Lower bounds from smaller clusters, for charges (−2, +2, +1, −1, −1) of masses (3, 1, 1, 1, 1) in a plane

Five point charges move in a continuous plane, with H = Σ pᵢ²/2mᵢ + Σᵢ<ⱼ qᵢqⱼ/rᵢⱼ and ħ = 1. Particles 1 to 5 have charges −2, +2, +1, −1, −1 and masses 3, 1, 1, 1, 1. E is the bottom of the spectrum, at zero total momentum, with identical particles symmetric in space. Labels such as 12 name groups of particles. Bound E by splitting H.

Bounds are rounded outwards (lower ones down, upper ones up). Gaps, and percentages of them, come from the printed numbers.

If H is split into pieces, E is at least the sum of their ground energies. An attraction −g/r with kinetic energy νk²/2, where the momentum k is conjugate to the separation, has the ground energy −2g²/ν. An isolated pair has ν = 1/mᵢ + 1/mⱼ:
attracting pairs | g | ν | energy alone
12 | 4 | 4/3 | −24
13 | 2 | 4/3 | −6
24, 25 | 2 | 2 | −4
34, 35 | 1 | 2 | −1

Drop the repulsions (14, 15, 23, 45) and divide each particle's kinetic energy equally among its attractions. Rounded down, the pairs get ν₁₂ = ν₁₃ = 0.5; ν₂₄ = ν₂₅ = ν₃₄ = ν₃₅ = 5/6, so E ≥ −2[16/0.5 + 4/0.5 + 2 × 4/(5/6) + 2 × 1/(5/6)] = −104.000. Better, particle 1 gives all to 12; 2 gives all to 12; 3 gives 0.75 to 13, 0.13 to 34 and 0.12 to 35; 4 gives 0.75 to 24 and 0.25 to 34; 5 gives 0.75 to 25 and 0.25 to 35. Then ν₁₂ = 4/3; ν₁₃ = ν₂₄ = ν₂₅ = 0.75; ν₃₄ = 0.38; ν₃₅ = 0.37, and E ≥ −2[16/(4/3) + 3 × 4/0.75 + 1/0.38 + 1/0.37] ≥ −66.669.

At zero total momentum p₁ can be eliminated, and any combination Σcₙpₙ with cⱼ − cᵢ = 1 (and c₁ = 0) is conjugate to the separation of i and j. A semidefinite program picks
k₁₂ = p₂ + 0.24p₃ + 0.38p₄ + 0.38p₅, ν₁₂ = 1.249
k₁₃ = 0.09p₂ + p₃ + 0.26p₄ + 0.26p₅, ν₁₃ = 1.002
k₂₄ = −0.17p₂ + 0.11p₃ + 0.83p₄ + 0.05p₅, ν₂₄ = 1.205
k₂₅ = −0.17p₂ + 0.11p₃ + 0.05p₄ + 0.83p₅, ν₂₅ = 1.205
k₃₄ = 0.03p₂ − 0.4p₃ + 0.6p₄ − 0.02p₅, ν₃₄ = 0.679
k₃₅ = 0.03p₂ − 0.4p₃ − 0.02p₄ + 0.6p₅, ν₃₅ = 0.679
To three decimals, Σνk² is 1.328p₂² + 1.32p₃² + 1.326p₄² + 1.326p₅² + 0.657p₂·p₃ + 0.659p₂·p₄ + 0.659p₂·p₅ + 0.667p₃·p₄ + 0.667p₃·p₅ + 0.664p₄·p₅, and twice the kinetic energy is 1.333p₂² + 1.333p₃² + 1.333p₄² + 1.333p₅² + 0.667p₂·p₃ + 0.667p₂·p₄ + 0.667p₂·p₅ + 0.667p₃·p₄ + 0.667p₃·p₅ + 0.667p₄·p₅. Unrounded, the latter minus the former is positive semidefinite. So E ≥ −2[16/1.249 + 4/1.002 + 2 × 4/1.205 + 2 × 1/0.679] ≥ −52.774.

A triple can also keep part of a repulsion. Each takes a positive part of the kinetic form, which fixes its three ν (rounded here, with their shares of the isolated values; the rest of each is spent in triples that lack that pair). Its energy is at least inf (hφ)/φ for its Hamiltonian h and any φ > 0 (Barta). Here log φ is a polynomial of 255 terms in compactified distances, and Bernstein expansions verify the infimum. With optimized shares:
123: potential −1.52/r₁₂ − 2/r₁₃ + 2/r₂₃, with ν₁₂ = 0.4959 (37%), ν₁₃ = 0.9858 (74%), ν₂₃ = 0.7701 (39%). Its pair 12 alone would have −9.318, and the triple is above −9.5682.
124 (and likewise 125): potential −1.24/r₁₂ − 2/r₂₄ + 2/r₁₄, with ν₁₂ = 0.4184 (31%), ν₂₄ = 1.2547 (63%), ν₁₄ = 0.5431 (41%). Its pair 12 alone would have −7.350, and the triple is above −7.5491.
345: potential −1/r₃₄ − 1/r₃₅ + 1/r₄₅, with ν₃₄ = 1.290 (65%), ν₃₅ = 1.290 (65%), ν₄₅ = 0.667 (33%). Its pair 34 alone would have −1.550, and the triple is above −1.7978.
No attraction goes to 245, 134, 135, 234 or 235. So E ≥ −9.5682 − 2 × 7.5491 − 1.7978 ≥ −26.465.

From above, 300 correlated Gaussians give E ≤ −25.188, in ball arithmetic. Relative to that energy:
pieces | E ≥ | gap | seconds
pairs, equal shares | −104.000 | 313% | –
pairs, tuned shares | −66.669 | 165% | –
pairs, mixed momenta | −52.774 | 110% | 0.04
triples | −26.465 | 5.1% | 86
Thus −26.465 ≤ E ≤ −25.188, from the row for triples. Triples close 95% of the gap that pairs leave.

The rest is uncertified. The triples' own trial energies add up to −26.201, so up to about 21% of their gap comes from bounding them, and the rest from the splitting. With the repulsions dropped, the best triples would give about −50.9. In the Gaussian state the repulsion is 3.58 (14, 15), 2.30 (23) and 0.654 (45), or 24% of the pairs' gap of 27.586. Each triple's mean in that state exceeds its bound. The last column is the loss, relative to |E|, of the best splitting without that triple and its copies.
triple | mean | excess, over all copies | loss without it
123 | −9.2108 | 0.3574 | 22%
124 (×2) | −7.2430 | 0.6122 | 36%
345 | −1.4920 | 0.3058 | 5.0%

The relaxations' optimal ⟨1/r⟩, beside the Gaussian state's:
pairs | coupling | pairs' optimum | triples' optimum | Gaussians
12 | −4 | 12.8 | 11 | 11.9
13 | −2 | 7.98 | 2.8 | 1.29
14, 15 | +2 | dropped | 1.5 | 0.896
23 | +2 | dropped | 1.9 | 1.15
24, 25 | −2 | 6.64 | 2.0 | 0.949
34, 35 | −1 | 5.89 | 2.2 | 1.48
45 | +1 | dropped | 0.95 | 0.654